Zero-energy scattering off a soft barrier

(a) In three dimensions H = −∇² + V (ħ²/2m = 1), with V = 2 − 2r² for r < 1 and V = 0 beyond. The regular zero-energy solution with ℓ = 0 has the radial part 1 − a/r outside. Enclose a.
(b) The regular zero-energy solution with ℓ = 1 has the radial part r(1 − a/r³) outside. The rest is as in (a).

Bounds are rounded outwards (lower ones down, upper ones up). Gaps and percentages come from the rounded numbers as printed.

(a) Write that part as f. Then f + Kf = 1, where K takes each rⁿ in Vf to (n + 3 − rⁿ⁺²)/((n + 2)(n + 3)). K is positive for the product (f, g) = ∫Vfg r²dr, and a = (1, (1 + K)⁻¹1). The Born terms are mₖ = (1, Kᵏ1).

m₀ = (1, 1) = 2/3 − 2/5 = 4/15. As K ≥ 0, a ≤ 4/15 < 0.266667.

K1 = 1/2 − r²/3 + r⁴/10, so m₁ = (1, K1) = 1/3 − 1/3 + 13/105 − 1/45 = 32/315. Schwinger's a ≥ 2(1, g) − (g, (1 + K)g) with constant g gives a ≥ m₀²/(m₀ + m₁) = (4/15)²/(116/315) = 28/145 > 0.193103.

m₂ = (K1, K1) = 1/6 − 7/30 + 7/45 − 5/81 + 23/1650 − 1/650 = 11456/289575. The same step on m₀ − a = (1, K(1 + K)⁻¹1) gives a ≤ m₀ − m₁²/(m₁ + m₂) = 4/15 − (32/315)²/(286112/2027025) < 0.193553.

So 0.193103 ≤ a ≤ 0.193553, a gap of 0.23% of a itself. Numerically (uncertified) a ≈ 0.1935342. On the same scale the lower bound misses it by 0.22%, and the upper bounds 0.266667 and 0.193553 by 38% and 0.0097%. The partial sums of the Born series Σ(−1)ᵏmₖ are 0.267, 0.165 and 0.205.

(b) Write that part as rf. Then f + Kf = 1, where K takes each rⁿ in Vf to ((n + 5)/3 − rⁿ⁺²)/((n + 2)(n + 5)). K is positive for the product (f, g) = (1/3)∫Vfg r⁴dr, and a = (1, (1 + K)⁻¹1).

m₀ = (1, 1) = 2/15 − 2/21 = 4/105. As K ≥ 0, a ≤ 4/105 < 0.0380953.

K1 = 1/6 − r²/5 + r⁴/14, so m₁ = (1, K1) = 1/45 − 11/315 + 19/945 − 1/231 = 32/10395. Schwinger's a ≥ 2(1, g) − (g, (1 + K)g) with constant g gives a ≥ m₀²/(m₀ + m₁) = (4/105)²/(428/10395) = 132/3745 > 0.0352469.

m₂ = (K1, K1) = 1/270 − 17/1890 + 137/14175 − 97/17325 + 11/6370 − 1/4410 = 3904/14189175. The same step on m₀ − a = (1, K(1 + K)⁻¹1) gives a ≤ m₀ − m₁²/(m₁ + m₂) = 4/105 − (32/10395)²/(47584/14189175) < 0.0352695.

So 0.0352469 ≤ a ≤ 0.0352695, a gap of 0.064% of a itself. Numerically (uncertified) a ≈ 0.03526893. On the same scale the lower bound misses it by 0.062%, and the upper bounds 0.0380953 and 0.0352695 by 8.0% and 0.0016%. The partial sums of the Born series Σ(−1)ᵏmₖ are 0.0381, 0.0350 and 0.0353.